A moment hierarchy for spins 5/2 on a truncated icosahedron

All 60 sites have spin s = 5/2. H = Σ J Sᵢ·Sⱼ over 90 bonds:
J = 1 on the path 1–2–…–60, 1–9, 1–16, 2–7, 3–18, 4–20, 5–23, 6–25, 8–27, 10–14, 11–28, 12–46, 13–43, 15–41, 17–40, 19–38, 21–36, 22–34, 24–32, 26–30, 29–47, 31–49, 33–50, 35–52, 37–54, 39–55, 42–56, 44–57, 45–60, 48–60, 51–59, 53–58
It has 4.9×10⁴⁶ states and 120 site symmetries. Enclose its ground-state energy E₀.

Bounds are rounded outwards (lower ones down, upper ones up), and μ is rounded up. Gaps and percentages come from the printed bounds.

Luttinger–Tisza. The matrix J has det(x − J) = (x + 2)⁴(x − 1)⁹(x − 3)(x² + x − 4)⁴(x² − x − 3)⁵(x² + x − 1)⁵(x² + 3x + 1)³(x⁴ − 3x³ − 2x² + 7x + 1)³. Its lowest eigenvalue is about −2.6180 (3-fold), so J + μ ⪰ 0 for μ = 2.619. Then H + ½Σ μSᵢ² is a sum of squares, and E₀ ≥ −½Σ μ s(s+1) = −½(60×2.619×8.75) ≥ −687.49. With s² instead, unentangled states have ⟨H⟩ ≥ −491.07.

Or split H into solvable pieces and their symmetry images, and add up the minima. S(A) sums the spins on the sites A:
  0.5 S₁·S(2,9,16) ≥ −0.5×(5/2)×(15/2 + 1) = −10.625 [60 images]
Pairs in several pieces get their full J: 2×0.5 = 1 on 1–2, 1–16 (and pairs equivalent by symmetry). So E₀ ≥ −60×10.625 = −637.5. Luttinger–Tisza's optimum would make 0.5 S₁·S(2,9,16) ≈ −11.45, below its minimum.

Matrix-product states of spin 0 keeping 10, 30, 100 and 300 multiplets (810 s) certify E₀ ≤ −482.50, −508.55, −523.44 and −531.27. From below, minimize ⟨H⟩ over moments that obey ⟨O†O⟩ ≥ 0 for O in a growing span of operators, and two commutator conditions that any ground state meets. Quadratics are Sᵢ·Sⱼ, Sᵢ×Sⱼ and the symmetric traceless tensors SᵢᵃSⱼᵇ (also with i = j). Gaps are relative to the best trial energy, −531.27:
  the identity and the 60 spins, which is Luttinger–Tisza with the best μ (23 moments, <0.1 s): E₀ ≥ −687.24, gap 29%
  + quadratics on the 90 bonds (230 moments, 0.4 s): E₀ ≥ −558.09, gap 5.0%
  + quadratics on 270 pairs within distance 2 (1126 moments, 7 s): E₀ ≥ −556.16, gap 4.7%
  + ⟨[H, Sᵢ·Sⱼ×Sₖ]⟩ = 0 on connected sites (1126 moments, 8 s): no gain at this precision
  + ⟨[O†, [H, O]]⟩ ≥ 0 on bonds (1126 moments, 7 s): no gain at this precision
  + Sᵢ(Sⱼ·Sₖ) and Sᵢ·Sⱼ×Sₖ on connected sites (4335 moments, 91 s): E₀ ≥ −550.45, gap 3.6%
So −9.175 ≤ E₀/60 ≤ −8.854. Entanglement gains at least −491.07 + 531.27 = 40.2, and the enclosure's width, 19.18, is 48% of that.

The quadratics gain 131.08 in reaching −556.16. That bound falls to −566.87 (8% of the gain lost) without Sᵢ·Sⱼ, falls to −663.82 (82% of the gain lost) without Sᵢ×Sⱼ and barely changes without the tensors.

Uncertified mean ⟨Sᵢ·Sⱼ⟩ in the last relaxation (trial state in brackets), for 870 of the 1770 pairs:
  distance 1: −5.68 (−5.51) on 60 pairs like 1–2, −6.99 (−6.69) on 30 pairs like 1–16
  distance 2: 4.72 (4.50) on 120 pairs like 1–3, 1.87 (1.79) on 60 pairs like 1–7
  distance 3: −2.84 (−2.56) on 60 pairs like 1–4, −1.76 (−1.63) on 120 pairs like 1–6, −4.61 (−4.32) on 60 pairs like 1–14
  distance 4: 2.69 (2.22) on 120 pairs like 1–5
  distance 5: −0.07 (−0.18) on 120 pairs like 1–21
  distance 6: 2.40 (1.34) on 120 pairs like 1–22
The pieces' gap of 20% arises as the trial state's unrounded correlations give 0.5 S₁·S(2,9,16) ≈ −8.9 against −10.625.

With ⟨H⟩ at most the trial energy, quadratics and commutators certify that in any ground state ⟨Sᵢ·Sⱼ⟩, averaged over the 60 pairs like 1–2, is in [−6.03, −5.07], out of [−8.75, 6.25]. Likewise S(S+1) ≤ 610.3, so the total spin is at most 24.